Classical Heisenberg spins on the diamond lattice, with J₁, J₂ and J₅

The infinite diamond lattice has sites (0,0,0), (1,1,1), repeated with periods (2,2,0), (2,0,2) and (0,2,2), with metric R² = x² + y² + z². Each site has a classical unit vector S in three dimensions, and H = Σ J Sᵢ·Sⱼ, counting each pair once, with couplings labelled by symmetry class.

class | R² | example | pairs per site
1 | 3 | (0,0,0) to (1,1,1) | 2
2 | 8 | (0,0,0) to (2,2,0) | 6
5 | 19 | (0,0,0) to (3,3,1) | 6

Bound the ground-state energy per site, E₀, for (J₁, J₂, J₅) = (20, 16, 3), (−6, 4, 1), (10, 7, 2) and (4, 1, −2).

Decimal bounds are rounded outwards (lower ones down, upper ones up). The field that saturates the spins is rounded up, and gaps come from the printed bounds.

The Luttinger–Tisza method relaxes |S| = 1 on every site to ⟨|S|²⟩ = 1 on average. The energy is then a quadratic form in Fourier modes, so E₀ ≥ min λ(k), where λ is the lowest eigenvalue of Λ = ½ Σ J e^(ik·r), summed over the separations r from one sublattice to another. Here k·r = ux + vy + wz, and the sublattices are those of (0,0,0) and (1,1,1). The nonzero upper entries are
Λ₁₁ = Λ₂₂ = 2J₂(cos 2u cos 2v + cos 2u cos 2w + cos 2v cos 2w)
Λ₁₂ = 2J₁(cos u cos v cos w − i sin u sin v sin w) + 2J₅(cos 3u cos 3v cos w − i sin 3u sin 3v sin w + cos 3u cos v cos 3w − i sin 3u sin v sin 3w + cos u cos 3v cos 3w − i sin u sin 3v sin 3w)

Symmetric points of the zone, with some exact eigenvalues, are:
k₁ = (0°, 0°, 0°): 6J₂ − 2J₁ − 6J₅, 2J₁ + 6J₂ + 6J₅
k₂ = (90°, 0°, 0°): −2J₂ (×2)
k₃ = (90°, 45°, 0°): −2J₂ (×2)
k₄ = (45°, 45°, 45°): −J₁ − 3J₅, J₁ + 3J₅

For (20, 16, 3), in terms of each class's mean C = ⟨Sᵢ·Sⱼ⟩, the energy per site is E = 40C₁ + 96C₂ + 18C₅ ≥ −154. A squared sum of the spins a, b, c, … of a cluster is never negative, and averaging it over the cluster's symmetry images constrains these means. Brackets give the classes of its pairs. Elaborate squares can do better than simple ones, but are listed only where they match the best bound from λ.
On the centred tetrahedron a (0,0,0), b (2,2,0), c (1,1,1), d (2,0,2), e (0,2,2) [ac, bc, cd, ce in class 1; ab, ad, ae, bd, be, de in 2], L₁ = ⟨|a + b + c + d + e|²⟩ = 5 + 8C₁ + 12C₂ ≥ 0.
On the regular tetrahedron a (0,0,0), b (−2,2,0), c (−2,0,2), d (0,2,2) [all pairs in class 2], ⟨|a + b + c + d|²⟩ = 4 + 12C₂, so L₂ = 1 + 3C₂ ≥ 0.
On a (1,−1,−1), b (0,0,0), c (−2,2,0), d (−2,0,2), e (0,2,2) [ab in 1; bc, bd, be, cd, ce, de in 2; ac, ad, ae in 5], L₃ = ⟨|a + b + c + d + e|²⟩ = 5 + 2C₁ + 12C₂ + 6C₅ ≥ 0. So E + 157/4 = (17/4)L₁ + 3L₂ + 3L₃ ≥ 0.
In floating point, λ = 38, −32, −32, −29 at the symmetric points. The least found is −35.9942, at k = (90°, 22.2°, 22.2°). A grid of N steps along each reciprocal period misses at most B(2π/N)²/8, where B sums bounds on Λ's second derivatives in those phases. With B = 1845/8, the grids N = 8, 64, 8192 (refined only where needed, in interval arithmetic) have the least λ = −35.9914, −35.9914, −35.9942, and so prove E₀ ≥ −53.8, −36.27, −35.9943, in 2 s.
Coplanar spins at azimuth k·r + φ on the site at r (one φ for each sublattice), with k = (0°, 112.2°, 67.8°), φ = (0°, 0°), all at polar angle 90° (as whenever none is given), have C = (−0.142764, −0.306158, −0.049581) and E ≤ −35.9941. So −35.9943 ≤ E₀ ≤ −35.9941. Relative to the size of the upper bound, the gaps were 328% (bonds), 9.0% (squares) and 0.00056% (Luttinger–Tisza, all from the grid and rounding). The lower bound used only ⟨|S|²⟩ = 1, so it holds for every mode. The uniform mode has eigenvalue 154, so at magnetization M, E ≥ −35.9943 + 189.9943M², and a field h ≥ 379.99, which adds −hM, saturates the spins.

For (−6, 4, 1), E = −12C₁ + 24C₂ + 6C₅ ≥ −42.
On the sites of L₁, L₄ = ⟨|a + b − c + d + e|²⟩ = 5 − 8C₁ + 12C₂ ≥ 0.
On the tetrahedron a (0,0,0), b (−2,2,0), c (−2,0,2), d (1,3,3) [ab, ac, bc in 2; ad, bd, cd in 5], ⟨|a + b + c + d|²⟩ = 4 + 6C₂ + 6C₅, so L₅ = 2 + 3C₂ + 3C₅ ≥ 0. So E + 23/2 = (3/2)L₄ + 2L₅ ≥ 0.
Here λ = 18, −8, −8, −3 at the symmetric points. The least found is −11.3005, at k = (73.5°, 0°, 0°). With B = 513/8, the grids N = 8, 64, 8192 have the least λ = −10.8361, −11.2984, −11.3005, and so prove E₀ ≥ −15.8, −11.376, −11.3006, in 1 s.
Coplanar spins with k = (73.5°, 0°, 0°), φ = (0°, 0°) have C = (0.28402, −0.22578, −0.41227) and E ≤ −11.3005. So −11.3006 ≤ E₀ ≤ −11.3005. The gaps were 272% (bonds), 1.8% (squares) and 0.00088% (Luttinger–Tisza, all from the grid and rounding).

For (10, 7, 2), E = 20C₁ + 42C₂ + 12C₅ ≥ −74.
On the sites of L₃, ⟨|2a + b + c + d + e|²⟩ = 8 + 4C₁ + 12C₂ + 12C₅, so L₆ = 2 + C₁ + 3C₂ + 3C₅ ≥ 0. So E + 19 = 2L₁ + L₃ + 2L₆ ≥ 0.
Here λ = 10, −14, −14, −16 at the symmetric points. The least found is −16.3163, at k = (67.1°, 67.1°, 0°). With B = 117, the grids N = 8, 64, 8192 have the least λ = −16.3137, −16.3137, −16.31628, and so prove E₀ ≥ −25.4, −16.46, −16.3163, in 2 s.
Coplanar spins with k = (67.1°, 67.1°, 0°), φ = (0°, 180°) have C = (−0.151417, −0.302764, −0.047654) and E ≤ −16.3162. So −16.3163 ≤ E₀ ≤ −16.3162. The gaps were 354% (bonds), 16% (squares) and 0.00061% (Luttinger–Tisza, all from the grid and rounding).

For (4, 1, −2), E = 8C₁ + 6C₂ − 12C₅ ≥ −26.
On the sites of L₁, ⟨|a + b + 2c + d + e|²⟩ = 8 + 16C₁ + 12C₂, so L₇ = 2 + 4C₁ + 3C₂ ≥ 0.
On the sites of L₅, L₈ = ⟨|a + b + c − 2d|²⟩ = 7 + 6C₂ − 12C₅ ≥ 0.
On the sites of L₃, ⟨|2a + b − c − d − e|²⟩ = 8 + 4C₁ − 12C₅, so L₉ = 2 + C₁ − 3C₅ ≥ 0. So E + 31/3 = (4/3)L₇ + (1/3)L₈ + (8/3)L₉ ≥ 0.
Here λ = 2, −2, −2, −2 at the symmetric points. The least found is −10.0730, at k = (62.4°, 0°, 0°). With B = 225/4, the grids N = 8, 64, 8192 have the least λ = −9.7502, −10.0693, −10.07296, and so prove E₀ ≥ −14.1, −10.138, −10.0730, in 0.5 s.
Coplanar spins with k = (62.4°, 0°, 0°), φ = (0°, 180°) have C = (−0.463296, −0.047142, 0.506978) and E ≤ −10.0729. So −10.0730 ≤ E₀ ≤ −10.0729. The gaps were 158% (bonds), 2.6% (squares) and 0.00099% (Luttinger–Tisza, all from the grid and rounding).